Charge transfer with three strictly correlated electrons on 6 sites of a triangular lattice

A finite lattice model has three electrons, at most one per site. Along two unit vectors at 60°, the sites are A (0,0), B (0,1), C (1,1), D (2,1), E (0,2), F (0,3):

  A
   B C D
    E
     F

The Coulomb pair energy 36/r is rounded to w = 36, 21, 18, 14, 12 at squared distances r² = 1, 3, 4, 7, 9. For 0 ≤ x ≤ 0.9 the mean occupations are ρ = A 0.5, B 0.4, C 0.7, D 0.3, E 0.1 + x, F 1 − x. A plan is a mixture of configurations (lists of occupied sites) with these means, and V(x) is the least mean repulsion of any plan.

The pair energies are
   B  C  D  E  F
A 36 21 14 18 12
B    36 18 36 18
C       36 36 21
D          21 18
E             36

Lower bounds. For a potential u on the sites, let c be the least of repulsion minus summed u over the 20 configurations. Averaging over a plan gives V(x) ≥ c + Σ u_i ρ_i(x), a line of slope u_E − u_F. Each u below is optimal at the stated x, and a configuration that attains c is in brackets.
1. At x = 0, u = (0, 21, 27, 6, 39, 19) has c = 54 − 46 = 8 (ACF) and Σuρ = 52 + 20x, so V ≥ 60 + 20x.
2. At x = 0.9, u = (0, 33, 51, 18, 51, 18) has c = 75 − 102 = −27 (ACE) and Σuρ = 77.4 + 33x, so V ≥ 50.4 + 33x.
3. Lines 1 and 2 cross at x ≈ 0.74, where u = (0, 22, 27, 5, 40, 18) has c = 75 − 67 = 8 (ACE) and Σuρ = 51.2 + 22x, so V ≥ 59.2 + 22x.
4. Lines 1 and 3 cross at x = 0.4, where u = (0, 21, 27, 5, 39, 18) has c = 75 − 66 = 9 (ACE) and Σuρ = 50.7 + 21x, so V ≥ 59.7 + 21x.

Upper bounds. At both ends, and wherever the highest line changes, a plan attains it:
x = 0: 0.5 ACF + 0.3 BDF + 0.1 BCF + 0.1 CEF costs 0.5·54 + 0.3·54 + 0.1·75 + 0.1·93 = 60.
Lines 1 and 4, x = 0.3: 0.4 BCF + 0.3 ADE + 0.2 ACF + 0.1 CEF costs 0.4·75 + 0.3·53 + 0.2·54 + 0.1·93 = 66.
Lines 4 and 3, x = 0.5: 0.4 BCF + 0.3 ADE + 0.2 ACE + 0.1 CEF costs 0.4·75 + 0.3·53 + 0.2·75 + 0.1·93 = 70.2.
Lines 3 and 2, x = 8.8/11 = 0.8: 0.5 ACE + 0.3 BDE + 0.1 BCF + 0.1 CEF costs 0.5·75 + 0.3·75 + 0.1·75 + 0.1·93 = 76.8.
x = 0.9: 0.5 ACE + 0.3 BDE + 0.1 BCE + 0.1 CEF costs 0.5·75 + 0.3·75 + 0.1·108 + 0.1·93 = 80.1.
Mixing neighbouring plans attains it in between, so V is exact throughout. Its greatest sag below its end-to-end chord is 1.07, and relative to that the largest gap was 63% with 2 lines and 9.3% with 3.

At a kink two potentials are optimal, so their difference stops a combination of counts n from fluctuating:
x | slope | in every optimal plan
0.3 | 20 → 21 | n(DF) = 1
0.5 | 21 → 22 | n(BE) = 1
0.8 | 22 → 33 | 24n(C) + 13n(D) + 11n(BE) = 35, and also n(ADF) = 1
For any bias b between 22 and 33, V(x) − bx is least at x = 0.8.